16 free fermions in a floor plan of seven rectangles

A · · B ·
C D E F G

The lettered columns are 2, 3, 1, 2 and 2 wide, and the rows, from the top, 2 and 1 high. Spinless fermions fill the lowest 16 levels λₙ of the continuum −∇² in their union, which has hard walls. Bound each level and the total energy. What would spin change?

Bounds are rounded outwards (lower ones down, upper ones up). Gaps and percentages come from the printed bounds.

With area 18, the Li–Yau bound on the sum is 2π×16²/18 ≥ 89.36. Cutting the region into rectangles, and freeing each side that isn't entirely wall, lowers every level. A rectangle's levels are π² times the sum of (half-waves/length)² along x and y:

piece | size | hard on | levels/π²
AC | 2×3 | left, bottom, top | (1/4)² + (1/3)² = 25/144; (1/4)² + (2/3)² = 73/144; (3/4)² + (1/3)² = 97/144; (3/4)² + (2/3)² = 145/144; (1/4)² + 1 = 17/16; (3/4)² + 1 = 25/16; too high: (5/4)² + (1/3)² = 241/144
B | 2×2 | left, right, top | (1/2)² + (1/4)² = 5/16; (1/2)² + (3/4)² = 13/16; 1 + (1/4)² = 17/16; 1 + (3/4)² = 25/16; too high: (1/2)² + (5/4)² = 29/16
DE | 4×1 | bottom, top | 0 + 1 = 1; (1/4)² + 1 = 17/16; (1/2)² + 1 = 5/4; (3/4)² + 1 = 25/16; too high: 1 + 1 = 2
F | 2×1 | bottom | 0 + (1/2)² = 1/4; (1/2)² + (1/2)² = 1/2; 1 + (1/2)² = 5/4; too high: 0 + (3/2)² = 9/4
G | 2×1 | right, bottom, top | (1/4)² + 1 = 17/16; (3/4)² + 1 = 25/16; too high: (5/4)² + 1 = 41/16

Hard partitions raise every level:

piece | size | levels/π²
AC, BF | 2×3 | (1/2)² + (1/3)² = 13/36; (1/2)² + (2/3)² = 25/36; 1 + (1/3)² = 10/9; (1/2)² + 1 = 5/4; 1 + (2/3)² = 13/9; 1 + 1 = 2; too high: (1/2)² + (4/3)² = 73/36
DE | 4×1 | (1/4)² + 1 = 17/16; (1/2)² + 1 = 5/4; (3/4)² + 1 = 25/16; 1 + 1 = 2; too high: (5/4)² + 1 = 41/16
G | 2×1 | (1/2)² + 1 = 5/4; 1 + 1 = 2; too high: (3/2)² + 1 = 13/4

Crouzeix–Raviart levels μₙ on triangles of diameter at most h give 1/λₙ ≤ 1/μₙ + (0.1893h)² (Liu). This proves λ₁₈ ≥ 19.3, which lets the Lehmann–Goerisch method turn 17 piecewise polynomial Ritz functions into lower bounds. Level by level, there are four lower bounds and two upper ones:

n | ≥ cut | ≥ enclosing 10×3 box | ≥ Liu | ≥ Lehmann | ≤ Ritz | ≤ partitioned
1 | 1.71 | 1.19 | 3.37 | 3.40218 | 3.40220 | 3.57
2 | 2.46 | 1.49 | 3.46 | 3.48240 | 3.48241 | 3.57
3 | 3.08 | 1.98 | 6.36 | 6.42744 | 6.42747 | 6.86
4 | 4.93 | 2.67 | 6.54 | 6.59923 | 6.59926 | 6.86
5 | 5.00 | 3.56 | 9.06 | 9.21476 | 9.21487 | 10.49
6 | 6.64 | 4.48 | 9.73 | 9.86659 | 9.86668 | 10.97
7 | 8.01 | 4.64 | 10.36 | 10.48699 | 10.48705 | 10.97
8 | 9.86 | 4.78 | 10.97 | 11.10821 | 11.10827 | 12.34
9 | 9.93 | 5.27 | 11.44 | 11.57943 | 11.57950 | 12.34
10 | 10.48 | 5.93 | 11.79 | 11.94184 | 11.94189 | 12.34
11 | 10.48 | 5.96 | 12.18 | 12.33697 | 12.33703 | 12.34
12 | 10.48 | 6.85 | 12.63 | 12.80248 | 12.80259 | 14.26
13 | 10.48 | 7.41 | 13.13 | 13.31627 | 13.31649 | 14.26
14 | 12.33 | 7.93 | 14.29 | 14.51010 | 14.51038 | 15.43
15 | 12.33 | 9.09 | 15.79 | 16.05074 | 16.05206 | 19.74
16 | 15.42 | 9.22 | 16.53 | 16.81265 | 16.81396 | 19.74

Below, bracketing sums the cut and partitioned columns, and the finer Liu row and the last row sum theirs. The other rows are separate runs. Rows with a polynomial degree use Lehmann–Goerisch and Ritz, on meshes that are plain or graded towards the re-entrant corners. Liu's totals are compared with the last upper bound.

method | size | total ≥ | total ≤ | gap/upper | time
bracketing | 5 and 4 pieces | 133 | 187 | 29% | –
Liu, h = 0.56 | 400 edges | 141.5 | – | 17% | 50 ms
Liu, h = 0.14 | 6784 edges | 167.6 | – | 1.4% | 0.9 s
degree 2 | 113 functions | no bound, as Ritz value 17 is 20.36 | 180.2 | – | 8 ms
degree 3 | 277 functions | 166.8 | 170.9 | 2.4% | 30 ms
degree 3, graded | 583 functions | 168.4 | 170.5 | 1.2% | 50 ms
degree 5, graded | 2561 functions | 169.9382 | 169.9422 | 0.0024% | 0.2 s

With spin ½, the 16 particles can share orbitals.

up, down | lower | upper | share of the polarized energy
15, 1 | 156.52 | 156.54 | 92%
14, 2 | 143.95 | 143.97 | 85%
13, 3 | 135.87 | 135.88 | 80%
12, 4 | 129.15 | 129.17 | 76%
11, 5 | 125.57 | 125.58 | 74%
10, 6 | 123.10 | 123.11 | 72%
9, 7 | 121.64 | 121.65 | 72%
8, 8 | 121.17 | 121.18 | 71%